Proving the ground-state spin of a seven-site cluster with 12 bonds as a hopping varies

The seven sites have one orbital each, and the 12 bonds are 1–2–3–4–5, 1–3, 1–4, 1–7, 2–4, 2–5, 2–6, 3–5 and 3–6. The Hamiltonian is H = −t Σ hᵢⱼ + U Σ nᵢ↑nᵢ↓, where hᵢⱼ = Σσ (c†ᵢσ cⱼσ + h.c.) hops along a bond. Here t = 1 and U = 8, so energies are in units of t.

Let H(λ) be this Hamiltonian with the hopping on 4–5 multiplied by λ. E(S) is the finite model's lowest energy with six electrons and total spin S. Which spin is lowest at each point of 0.2 ≤ λ ≤ 0.8?

Lower bounds are rounded down, intervals where the spin is proved are rounded inwards, and those that contain a crossing outwards. Percentages come from the printed intervals.

Values on a grid prove nothing in between, but each E is a minimum of functions linear in λ, and so is concave. It therefore lies above the chord through any two lower bounds, between their points, and below the straight line ⟨H(λ)⟩ of any one trial state, whose slope is that state's hopping energy on the scaled bonds per unit λ. The lower bounds below come from verified Cholesky factorizations (the numbers of multiplets are 490 for S = 0 and 588 for S = 1; 1.1 s in all), and the lines from the lowest state at each point, rounded upwards.

λ | E(0) ≥ | line above E(0) | E(1) ≥ | line above E(1) | other spins ≥
0.2 | −4.7514 | −4.7544 + 0.0154λ | −4.8110 | −4.846 + 0.1755λ | −4.2895
0.42 | −4.7719 | −4.6843 − 0.2082λ | −4.7794 | −4.8256 + 0.1102λ | −4.2780
0.443 | −4.7770 | −4.6734 − 0.2335λ | −4.7770 | −4.8223 + 0.1027λ | −4.2773
0.5 | −4.7921 | −4.6435 − 0.2969λ | −4.7717 | −4.813 + 0.0829λ | −4.2758
0.8 | −4.9307 | −4.4344 − 0.6202λ | −4.7679 | −4.7024 − 0.0816λ | −4.2777

The lines above E(0) from λ = 0.5 and 0.8 meet at λ ≈ 0.6468, at a height of −4.8355. The nearest rival chord, under E(1), is at −4.7698 there and clears both ends too, so S = 0 on that whole interval. Between λ = 0.5 and 0.443, the chord under E(1) minus the line −4.6435 − 0.2969λ above E(0) goes from 0.02025 to −0.0019733, which gives S = 0 from 0.5 down to 0.449. The points were chosen one at a time, each near the middle of a long stretch that was still open. Using every interval's chords and the lines from its two ends, they decide this much:

point added | proved | share of the range left open
0.2 and 0.8 | S = 1 on (0.2, 0.325); S = 0 on (0.565, 0.8) | 40%
0.5 | S = 1 on (0.2, 0.405); S = 0 on (0.453, 0.8) | 8.0%
0.42 | S = 1 on (0.2, 0.4404); S = 0 on (0.4452, 0.8) | 0.80%
0.443 | S = 1 on (0.2, 0.4423); S = 0 on (0.4435, 0.8) | 0.20%

The triplet and the singlet cross somewhere in 0.4423 ≤ λ ≤ 0.4435. At λ = 0.443 their lines' slopes are 0.1027 and −0.2335, so raising λ favours the singlet.